Bound states of a waveguide junction with three leads

· · · · · · A →
· · ← B · C D ·
· · · E F G H I
· J K L M N O ·
← P · Q · R S ·
· T · · · U · ·

The lettered columns are 3, 5, 4, 3, 3, 5 and 5 wide, and the rows, from the top, 4, 4, 4, 4, 4 and 4 high. Each arrow continues its row or column to infinity. With hard walls, bound the eigenvalues λₙ of −∇² below the continuum.

Bounds are rounded outwards (lower ones down, upper ones up). Gaps and binding energies come from the printed numbers.

The leads are 4 wide, so the continuum's edge is π²/16 = 0.6168503. Cutting off the leads and separating these pieces, with Neumann conditions on all sides that aren't entirely wall, can only lower any level that lies below the edge:

piece | size | hard on | levels/π²
A | 5×4 | left, top | (1/10)² + (1/8)² = 41/1600; too high: (3/10)² + (1/8)² = 169/1600
BEL | 4×12 | top | 0 + (1/24)² = 1/576; 0 + (1/8)² = 1/64; 0 + (5/24)² = 25/576; too high: (1/4)² + (1/24)² = 37/576
CD, RS | 8×4 | left, right | (1/8)² + 0 = 1/64; too high: (1/4)² + 0 = 1/16
FM | 3×8 | bottom, top | 0 + (1/8)² = 1/64; too high: 0 + (1/4)² = 1/16
GHNO | 8×8 | no side | 0 + 0 = 0; 0 + (1/8)² = 1/64; (1/8)² + 0 = 1/64; (1/8)² + (1/8)² = 1/32; too high: 0 + (1/4)² = 1/16
I | 5×4 | right, bottom, top | too high: (1/10)² + (1/4)² = 29/400
J | 3×4 | left, top | (1/6)² + (1/8)² = 25/576; too high: (1/6)² + (3/8)² = 97/576
K | 5×4 | bottom, top | too high: 0 + (1/4)² = 1/16
PT | 3×8 | right, bottom | (1/6)² + (1/16)² = 73/2304; too high: (1/6)² + (3/16)² = 145/2304
Q | 4×4 | left, right, bottom | too high: (1/4)² + (1/8)² = 5/64
U | 3×4 | left, right, bottom | too high: (1/3)² + (1/8)² = 73/576

With 13 values below 1/16, at most 13 levels lie there. Hard walls around CDGHNORS (8×16, with 5/256, 1/32 and 13/256) and EFLM (7×8, with 113/3136) prove at least four.

Cut each lead off. A hard wall at the cut raises the levels. A Robin wall with the coefficient κ = √(t − ε), where t is that lead's threshold, can only lower any level that lies below the energy ε. With ε at the edge, finite elements (Lehmann–Goerisch from below, Ritz from above) bracket the count:

lead kept, in widths | Robin levels ≥ | hard levels ≤ | count | time
0 | 0.1275, 0.2391, 0.2712, 0.3843, 0.4272, 0.4851, 0.5142, 0.5682, 0.5944, 0.6236 | 0.1279, 0.2414, 0.2745, 0.4049, 0.4487, 0.5417, 0.5760, 0.6270 | 7 to 9 | 1.2 s
1/2 | 0.1277, 0.2404, 0.2731, 0.3972, 0.4369, 0.5121, 0.5310, 0.5922, 0.6036, 0.6241 | 0.1278, 0.2406, 0.2734, 0.3998, 0.4406, 0.5259, 0.5493, 0.6105, 0.6601 | 8 to 9 | 1.1 s
3/2 | 0.1277, 0.2404, 0.2732, 0.3985, 0.4386, 0.5182, 0.5378, 0.5972, 0.6086, 0.6225 | 0.1278, 0.2405, 0.2733, 0.3986, 0.4388, 0.5195, 0.5398, 0.6028, 0.6335 | 8 to 9 | 1.4 s

Putting ε at each level gives the lower bounds below, and trial tails that decay at the rate κ give the upper ones. Binding is the edge minus the upper bound.

n | κ | lower | upper | binding/edge | gap/binding
1 | 0.6992 | 0.127736 | 0.127738 | 79.3% | 0.00041%
2 | 0.6134 | 0.240479 | 0.240486 | 61.0% | 0.0019%
3 | 0.5861 | 0.273225 | 0.273227 | 55.7% | 0.00058%
4 | 0.4671 | 0.398546 | 0.398558 | 35.4% | 0.0055%
5 | 0.422 | 0.438695 | 0.438705 | 28.9% | 0.0056%
6 | 0.3129 | 0.518871 | 0.518887 | 15.9% | 0.016%
7 | 0.2793 | 0.538783 | 0.538797 | 12.7% | 0.018%
8 | 0.131 | 0.599641 | 0.599658 | 2.79% | 0.099%
9 | 0.06026 | 0.613180 | 0.613215 | 0.59% | 0.96%

So exactly nine levels lie below the edge, and the hard walls miss one. The maps give the trial probabilities in percent (uncertified), with the sign of ψ, or ± where both signs matter.

n = 1, with under 1% in the leads:
 ·  ·  ·  ·  · <1  ·
 ·  · <1  ·  2  5  ·
 ·  ·  2  7 17 21 <1
<1 <1  2  6 16 17  ·
<1  · <1  ·  2  3  ·
<1  ·  ·  · <1  ·  ·

n = 2, with under 1% in the leads (rounding makes the sum 99%):
  ·   ·   ·   ·   ·  −1   ·
  ·   ·  <1   ·  −2 −10   ·
  ·   · +14 +13  ±2 −15  <1
 <1  +1 +20 +15  +2  −3   ·
 <1   ·  +1   ·  <1  <1   ·
 <1   ·   ·   ·  <1   ·   ·

n = 3, with under 1% in the leads:
  ·   ·   ·   ·   ·  −2   ·
  ·   ·  <1   ·  −5 −17   ·
  ·   ·  −3  −2  −4  −8  <1
 <1  <1  −3  ±1 +10 +22   ·
 <1   ·  <1   ·  +7 +16   ·
 <1   ·   ·   ·  <1   ·   ·

n = 4, with 1% in the leads:
  ·   ·   ·   ·   · +10   ·
  ·   ·  <1   ·  +1 +18   ·
  ·   ·  +4  −3 −13  ±3  <1
 <1  +2 +13  ±2  ±6  ±6   ·
 <1   ·  +1   ·  +4 +13   ·
 <1   ·   ·   ·  <1   ·   ·

n = 5, with 1% in the leads:
  ·   ·   ·   ·   · −12   ·
  ·   ·  <1   ·  −2 −11   ·
  ·   ·  +3  −3  −4 +25  +3
 <1  +2 +11  −3  −7  +9   ·
 <1   ·  +1   ·  −2  −1   ·
 <1   ·   ·   ·  <1   ·   ·

n = 6, with 6% in the leads:
  ·   ·   ·   ·   ·  −2   ·
  ·   · +19   ·  <1  ±1   ·
  ·   · +26  +7  ±1  <1  <1
 <1  −4 −16  −4  −4  ±1   ·
 <1   ·  −4   ·  +1  +4   ·
 <1   ·   ·   ·  <1   ·   ·

n = 7, with 9% in the leads:
  ·   ·   ·   ·   · +26   ·
  ·   ·  +2   ·  −8  ±9   ·
  ·   ·  +2  ±1  −7  ±9  +1
 <1  −1  −3  <1  ±2  +7   ·
 <1   ·  −1   ·  −4  −8   ·
 <1   ·   ·   ·  <1   ·   ·

n = 8, with 18% in the leads:
  ·   ·   ·   ·   ·  +1   ·
  ·   · +10   ·  +1  ±3   ·
  ·   ·  ±2  −4  +6 ±13  −6
 +2  +9  ±7  −6  ±2  +3   ·
 +3   ·  +2   ·  −1  −1   ·
 <1   ·   ·   ·  <1   ·   ·

n = 9, with 71% in the leads (rounding makes the sum 98%):
  ·   ·   ·   ·   ·  <1   ·
  ·   ·  −1   ·  <1  <1   ·
  ·   ·  <1  +1  −1  ±1  +1
 +3  ±1  −1  <1  <1  <1   ·
+16   ·  <1   ·  <1  <1   ·
 +1   ·   ·   ·  <1   ·   ·